A Delsarte–Yudin test of the tensor product of simplices with 4 and 7 vertices as a ground state of exp(−4r²) on S¹⁷

N = 28 classical particles lie on the unit sphere in ℝ¹⁸, and r is the chord between two. The energy E sums exp(−4r²) over all 378 pairs, and E₀ is its minimum. The candidate is the tensor products of unit vectors to the vertices of regular simplices of 4 and 7 points.

Bounds are rounded outwards (lower ones down, upper ones up). Unlike other decimals, differences from a bound (also as percentages) use its printed value.

Inner products multiply. Changing a factor contributes −1/3 and −1/6 respectively, in 3 and 6 ways.

With t = x·y = 1 − r²/2, a pair has f(t) = exp(8t − 8). The zonal polynomials of S¹⁷ are P₁ = t, P₂ = (18t² − 1)/17, P₃ = (20t³ − 3t)/17, P₄ = (440t⁴ − 120t² + 3)/323, P₅ = (528t⁵ − 220t³ + 15t)/323, … Decimals are calculated from unrounded values, and then rounded.
t | partners n | f | P₂ | P₃ | P₄ | P₅
−1/3 | 3 | 2.3309×10⁻⁵ | 1/17 | 7/459 | −397/26163 | 79/26163
−1/6 | 6 | 8.8427×10⁻⁵ | −1/34 | 11/459 | 1/52326 | −251/52326
1/18 | 18 | 0.0005232 | −1/18 | −7/729 | 107/13122 | 97/39366
So E/N = ½ Σ n f = 0.005009. The candidate's structure factors S_k = 1 + Σ n P_k are S₁ = 0, S₂ = 0, S₃ = 1400/1377, S₄ = 259336/235467, S₅ = 723800/706401, so it's a 2-design. Any configuration's S_k are sums of squares, and for h = Σ c_k P_k,
2E/N = 28c₀ − h(1) + Σ n (f − h) + Σ_(k≥1) c_k S_k.
A bound needs h ≤ f and c₁, c₂, … ≥ 0.

Interpolating f at its own −1/3, −1/3, −1/6, −1/6, 1/18, 1/18 gives Newton coefficients 2.3309×10⁻⁵, 0.00018647, 0.0012254, 0.0040491, 0.014189, 0.031485, and h = 0.0013033 + 0.0079435 P₁ + 0.021552 P₂ + 0.03483 P₃ + 0.032245 P₄ + 0.019261 P₅. It proves E₀/N ≥ −0.04033, and misses the candidate by (c₃S₃ + c₄S₄ + c₅S₅)/2 ≈ 0.0453.

In an ideal 2-design, the 27 partners would have Σt = −1, Σt² = 5/9. Radau quadrature puts them at −1 and the root of 117t + 2, that is at −1, −0.0171, with weights 0.55, 26.45. Let h touch f nearby. The divided differences of f at −1, 0, 0 are
order 0: 1.1254×10⁻⁷, 0.00033546, 0.00033546
order 1: 0.00033535, 0.0026837
order 2: 0.0023484
Newton's products expand as
t + 1 = 1 + P₁
(t + 1)t = 1/18 + P₁ + (17/18) P₂
So h = 0.00046593 + 0.0026837 P₁ + 0.0022179 P₂. The slack f − h = (t + 1)t² f⁽³⁾(ξ)/6 is nonnegative, like every derivative of f. Hence E₀/N ≥ (28c₀ − h(1))/2 ≈ (28 × 0.00046593 − 0.0053675)/2, and
0.00383 ≤ E₀/N ≤ 0.00501.

These bounds differ by 0.00118, which is 24% of the upper bound. Of the slack, 41.2% comes from t = −1/3, 34.6% from t = −1/6 and 24.2% from t = 1/18. The candidate is not a ground state: numerical descent reaches a verified E/N ≤ 0.00409, which is below the candidate's E/N by 0.000919, or 78% of the gap. So 0.00383 ≤ E₀/N ≤ 0.00409.

Lower degrees give 0.0033 (degree 1, contacts at −0.037).